²⁶Al in Elliott's model with pairing: Casimir bounds

²⁶Al is modelled as five protons and five neutrons in the sd shell, a finite basis of six oscillator orbitals, outside ¹⁶O. In MeV,
H = −0.02 Q·Q − 0.4 P,
where Q = Σ √(16π/5) r²Y₂ is Elliott's quadrupole operator within the shell (oscillator length 1), and P is isovector pairing, which has the eigenvalue 6 on one fully coherent L = S = 0 pair. Bound the ground-state energy E.

After allowing for any numerical error, bounds are rounded outwards (lower ones down, upper ones up). Gaps come from the printed numbers.

E is at least the sum of the terms' separate minima, which group theory bounds. Q·Q = 4C − 3L(L + 1) ≤ 4C, with the SU(3) Casimir C = λ² + μ² + λμ + 3λ + 3μ. The orbital symmetry is a Young diagram of 10 boxes, with at most four columns (for the four spin–isospin states). Its greatest C comes from giving its rows to orbitals (n_z, n_x, n_y) in an extreme order, with λ = Σ(n_z − n_x) and μ = Σ(n_x − n_y). For [4 4 2],
4·(2,0,0) + 4·(1,1,0) + 2·(1,0,1) = (14, 4, 2), so (λ, μ) = (10, 2) and C = 160.
Another order gives 4·(2,0,0) + 4·(1,1,0) + 2·(0,2,0) = (12, 8, 0), so (λ, μ) = (4, 8) and C = 148.
The best eight of the 16 diagrams are:
diagram | quanta | (λ, μ) | C | −0.08 C
[4 4 2] | (14, 4, 2) | (10, 2) | 160 | −12.8
[4 3 3] | 4·(2,0,0) + 3·(1,1,0) + 3·(1,0,1) = (14, 3, 3) | (11, 0) | 154 | −12.32
[4 4 1 1] | 4·(2,0,0) + 4·(1,1,0) + (1,0,1) + (0,2,0) = (13, 6, 1) | (7, 5) | 145 | −11.6
[4 3 2 1] | 4·(2,0,0) + 3·(1,1,0) + 2·(1,0,1) + (0,2,0) = (13, 5, 2) | (8, 3) | 130 | −10.4
[4 3 1 1 1] | 4·(2,0,0) + 3·(1,1,0) + (1,0,1) + (0,2,0) + (0,1,1) = (12, 6, 2) | (6, 4) | 106 | −8.48
[4 2 2 2] | 4·(2,0,0) + 2·(1,1,0) + 2·(1,0,1) + 2·(0,2,0) = (12, 6, 2) | (6, 4) | 106 | −8.48
[3 3 3 1] | 3·(2,0,0) + 3·(1,1,0) + 3·(0,2,0) + (1,0,1) = (10, 9, 1) | (1, 8) | 100 | −8
[4 2 2 1 1] | 4·(2,0,0) + 2·(1,1,0) + 2·(1,0,1) + (0,2,0) + (0,1,1) = (12, 5, 3) | (7, 2) | 94 | −7.52

The SO(5) quasi-spin Casimir gives P = (10 − v)(20 − v)/8 + [t(t + 1) − T(T + 1)]/2, when v nucleons of isospin t are unpaired. For T ≥ 0, its greatest values are 24 at (v, t, T) = (0, 0, 1), 19 at (0, 0, 3), 18 at (2, 0, 0), 18 at (2, 1, 1) and 16 at (2, 1, 2). Together, E ≥ −12.8 − 0.4·24 = −22.4 MeV.

The density-matrix conditions DQG (⟨O†O⟩ ≥ 0 for O quadratic in the nucleon operators) and T1, T2 (⟨O†O + OO†⟩ ≥ 0 for cubic O) treat the terms together. The caps Q·Q ≤ 640 and P ≤ 24 can be added to them. Gaps to the best upper bound are shares of the quadrupole energy's cap, 12.8 MeV, and the relaxations' means are uncertified.
method | bound | gap | ⟨Q·Q⟩ | ⟨P⟩ | time
separate minima | ≥ −22.40 | 27% | – | – | –
DQG | ≥ −27.42 | 66% | 884.79 | 24.30 | 60 ms
DQG, caps | ≥ −22.40 | 27% | 640.00 | 24.00 | 70 ms
DQG, T1, T2 | ≥ −20.66 | 13% | 640.24 | 19.63 | 0.7 s
DQG, T1, T2, caps | ≥ −20.66 | 13% | 640.00 | 19.64 | 0.7 s
Hartree–Fock | ≤ −13.98 | – | 569.39 | 6.50 | 0.1 s
diagonalization | ≤ −18.99 | – | 553.61 | 19.80 | 4 s

The DQG optimum exceeds Q·Q's cap by 244.79 and P's cap by 0.3. Adding one cap alone raises its bound to −22.81 for Q·Q and −27.41 for P. With T1 and T2, the optimum exceeds Q·Q's cap by 0.24. In the best trial state, the terms fall short of their caps by 0.02·(640 − 553.61) ≈ 1.73 MeV (Q·Q) and 0.4·(24 − 19.80) ≈ 1.68 MeV (P). In all, −20.66 ≤ E ≤ −18.99 MeV, with the lower bound from the row for DQG, T1 and T2, whose own certificate isn't printed. Since no other term can pass its cap, the ground state has ⟨Q·Q⟩ ≥ (18.99 − 0.4·24)/0.02 ≥ 469.